Is there a gap in a chain of 4 species with biased exchange?

Each site of an infinite chain has the states |0⟩, |1⟩, |2⟩, |3⟩, and H = Σhᵢ, where hᵢ acts on 2 consecutive sites as P₁ + P₂ + P₃ + P₄ + P₅ + (1/4)P₆, with orthogonal projectors on
P₁: |02⟩ − 2|20⟩
P₂: |03⟩ − 2|30⟩
P₃: 2|12⟩ − 3|21⟩
P₄: 2|13⟩ − 3|31⟩
P₅: |23⟩ − 3|32⟩
P₆: the span of |11⟩, |22⟩, |33⟩
Bound Δ, the infimum of the positive spectrum over all finite defects and domain walls between zero-energy states.

All bounds are rounded outwards (lower ones down, upper ones up). The percentage width comes from the printed bounds, as does the percentage after “at least”, which is rounded down.

The moves conserve the counts N(1), N(2) and N(3). Up to period 3, the repeating patterns on which no term acts are 0, 01 and 001.

Upper bounds. H maps a finite defect in such patterns only to other shapes and positions of it, and any positive level among these is at least Δ (z is the Bloch phase per step, tried at ±1). A search of hundreds of defects for low levels gave these examples:
- …000 2 000… only hops, in steps of 1. On it 5H = 5 − 2z − 2z⁻¹. At z = 1 this is 1/5.
- …0101 2 0101… and …1010 2 1010… form a closed class, which travels in steps of 2. On it 65H = [[72,−30−26z⁻¹], [−30−26z,58]]. At z = 1 the lowest level is (65 − 7√65)/65 ≤ 0.131757.

On 3 sites, h₁+h₂ splits the strings on which it acts into connected classes. Those with the lowest nonzero levels are:
002 020 200 (and 1 more with this spectrum): [[1,−2,0], [−2,5,−2], [0,−2,4]]/5, eigenvalues 0, 3/5, 7/5
011 (and 1 more with this spectrum): 1/4
022 202 220 (and 1 more with this spectrum): [[9,−8,0], [−8,20,−8], [0,−8,21]]/20, characteristic polynomial 400x³ − 1000x² + 661x − 93, eigenvalues 0.192, 0.804, 1.50
102 120 210 (and 1 more with this spectrum): [[13,−26,0], [−26,72,−30], [0,−30,45]]/65, characteristic polynomial x(65x² − 130x + 49), eigenvalues 0, (65 − 4√65)/65, (65 + 4√65)/65
111 (and 2 more with this spectrum): 1/2
112 121 211 (and 3 more with this spectrum): [[29,−24,0], [−24,52,−24], [0,−24,49]]/52, characteristic polynomial 2704x³ − 6760x² + 4325x − 557, eigenvalues 0.172, 0.770, 1.56
123 132 213 231 312 321: [[53,−39,−60,0,0,0], [−39,157,0,0,−60,0], [−60,0,130,−60,0,0], [0,0,−60,103,0,−39], [0,−60,0,0,130,−60], [0,0,0,−39,−60,207]]/130, eigenvalues 0, 7/13 (×2), 19/13 (×2), 2
223 232 322 (and 1 more with this spectrum): [[7,−6,0], [−6,20,−6], [0,−6,23]]/20, characteristic polynomial 400x³ − 1000x² + 689x − 107, eigenvalues 0.219, 0.863, 1.42

A short certificate, checked exactly, is M = 0.5{h₁,h₂} + 0.5{h₂,h₃} + {h₁,h₃} + ΣᵢΣ_P aᵢ(P) g(P) Pᵢ ≥ 0, where h = Σg(P) P:
projector | g | a₁, a₂, a₃ | g − Σa
P₁, P₃ | 1 | 0.2, 0.55, 0.2 | 0.05
P₂, P₄ | 1 | 0.25, 0.5, 0.2 | 0.05
P₅ | 1 | 0.1, 0.5, 0.35 | 0.05
P₆ | 1/4 | 0.07, 0.08, 0.05 | 0.05
The anticommutators have total weight 1 at each distance up to 2, as in H², and farther terms commute and have products ≥ 0. So the translates of M add up to at most H² − 0.05H, and Δ ≥ 0.05.

Lower bounds. Let εₘ be the least nonzero level of m consecutive terms with open ends. Terms more than 1 apart commute, so their products are ≥ 0, and ‖h‖ ≤ 1. Squaring the block and adding its translates, as Knabe did, then gives Δ ≥ (mεₘ − 1)/(m − 1), which no length below makes positive. More flexibly, a semidefinite program makes Σᵢⱼhᵢhⱼ/(m − |i − j|) − γΣhᵢ/m + Y⊗1 − 1⊗Y ≥ 0 on the block, where Y acts on the excited states of m − 1 terms, within each class of strings that they connect. Over all translates Y cancels and only distant products are missing, so H² ≥ γH and Δ ≥ γ.
m | largest matrix | εₘ ≥ | in the class of | unknowns in Y | γ | seconds
2 | 6 | 0.1717 | 112 | 8 | 0.0747 | 0.08
3 | 12 | 0.1372 | 1123 | 101 | 0.131756 | 0.2
4 | 30 | 0.1358 | 01223 | – | not run | 0.09
5 | 90 | 0.1240 | 101223 | – | not run | 0.3

What mattered at m = 3. Each version of that inequality is limited by a worst block state (uncertified), whose products at distance 0, 1, … add up to about the best γ, in units of its energy. With Y = 0 it has 43, 40, 17% of its energy on successive terms, whereas Y forces equal shares.
version | % of its energy in the leading parts of h | products by distance | γ
Y = 0 | P₆: 69, P₃: 19, P₄: 12 | 0.479, −0.480, 0.001 | none
no products beyond distance 1 | P₆: 72, P₃: 21, P₄: 4, P₅: 1, the rest: 2 | 0.4571, −0.3594 | 0.0977
full | P₁: 25, P₃: 25, P₂: 25, P₄: 25 | 1.000, −0.868, ≈0 | 0.131756

So 0.131756 ≤ Δ ≤ 0.131757, a width of under 0.001% of the upper bound. The level ε₅ ≤ 0.1241, with 2, 8, 31, 56, 3% of its energy on successive terms, lies at least 5.8% below Δ: the ends put it inside the bulk gap.